Two charged anyons with statistics parameter 2/5 in a trap, between two solvable couplings

Two anyons in a plane gain the phase exp(iπα), α = 2/5, on exchange, and their wavefunction vanishes at contact. They have H = ½(p₁² + p₂² + r₁² + r₂²) + V in oscillator units, with V = 9/r at distance r. E is the lowest level with relative angular momentum −2 + α and an unexcited centre of mass.

Bounds are rounded outwards (lower ones down, upper ones up), and λ's fraction of the way between the solvable couplings is rounded down. Relative errors come from the printed numbers.

Write the state as f(r) times the free r^(8/5) exp(−r²/4). On f, H = 18/5 + K + V, and means ⟨…⟩ have the weight r^(21/5) exp(−r²/2). Here Krᵏ = k rᵏ − k(k + 16/5) rᵏ⁻². With V = λ/r and ε = E − 18/5, f = Σcₖrᵏ needs k(k + 16/5)cₖ = λcₖ₋₁ + (k − 2 − ε)cₖ₋₂, with c₀ = 1.

To end at degree 3 the series needs ε = 3, and then c₁ = (5/21)λ, c₂ = −15/52 + (25/1092)λ², c₃ = −(4175/101556)λ + (125/101556)λ³ and c₄ = 25/2496 − (625/281232)λ² + (625/14624064)λ⁴. The largest zero of c₄, λ² = 26 + √(11041/25), λ ≈ 6.856765, gives the nodeless ground state f ≈ 1 + 1.633r + 0.7879r² + 0.1149r³.

To end at degree 4 the series needs ε = 4, and then c₁ = (5/21)λ, c₂ = −5/13 + (25/1092)λ², c₃ = −(500/8463)λ + (125/101556)λ³, c₄ = 25/936 − (8875/2437344)λ² + (625/14624064)λ⁴ and c₅ = (425/203112)λ − (11875/99931104)λ³ + (625/599586624)λ⁵. The largest zero of c₅, λ² = 57 + √(31041/25), λ ≈ 9.604005, gives likewise f ≈ 1 + 2.287r + 1.727r² + 0.5229r³ + 0.05445r⁴.

ε(λ) is concave, being a minimum of linear functions, and λ = 9 lies at least 0.78014 of the way from 6.856765 to 9.604005, so ε ≥ 3 + 0.78014 ≥ 3.7801. The two exact states, used as trial states, give the tangents 3 + 2.143235 × 0.379414 ≤ 3.8132 and 4 − 0.604005 × 0.350003 ≤ 3.7886, whose slopes are their means of 1/r. The chord can be rescaled. Give the first problem 0.23 of the relative kinetic energy and 0.177 of the trap, and the second the rest. They use 6.856765(0.23³ × 0.177)^¼ + 9.604005(0.77³ × 0.823)^¼ ≈ 8.9963 of λ, so ε ≥ (28/5)√(0.23 × 0.177) + (33/5)√(0.77 × 0.823) − 13/5 ≥ 3.7838.

At λ = 9 itself, take ε = 3.767, the best from a scan, and stop at degree 4, working with exact coefficients and rounding only for display:
f ≈ 1 + (15/7)r + 1.4922r² + 0.40325r³ + 0.034463r⁴
(K + V − 3.767)f ≈ 0.0008738r³ + 0.008030r⁴.
Both are positive, so Barta gives ε ≥ 3.767.
With 4.129 and degree 3:
f ≈ 1 + (15/7)r + 1.4574r² + 0.34470r³
(K + V − 4.129)f ≈ −0.0004701r² − 0.3892r³.
Their signs differ everywhere, so the mean energy is lower and ε ≤ 4.129.

⟨Krᵏ⟩ = 0 and ⟨r⟩ = μ = √2 Γ(31/10)/Γ(13/5) ≈ 2.173930 give ⟨r²⟩ = 26/5, ⟨r³⟩ = (31/5)μ, ⟨r⁴⟩ = 936/25, ⟨r⁵⟩ = (1271/25)μ, ⟨r⁶⟩ = 43056/125, ⟨r⁷⟩ = (64821/125)μ and ⟨r⁸⟩ = 2411136/625. So Barta's unrounded f has ⟨f²⟩ ≈ 574.11, mean 3.767 + 0.0199068 and variance 6.50×10⁻⁵. The series ends at degree 5 with one change of sign at λ ≈ 7.305, where the second level is therefore at least 5, and it rises with λ, so Temple subtracts 6.50×10⁻⁵/(5 − 3.7869068).

Against the estimate ε ≈ 3.78687113 from 14 powers:
method | ε | relative error
chord | ≥ 3.7801 | 0.18%
rescaled chord | ≥ 3.7838 | 0.081%
series of degree 4 | ≥ 3.767 | 0.52%
Temple | ≥ 3.786853 | 0.00048%
better tangent | ≤ 3.7886 | 0.046%
series of degree 3 | ≤ 4.129 | 9.0%
mean of Barta's f | ≤ 3.786907 | 0.00095%
Hence 7.386853 ≤ E ≤ 7.386907.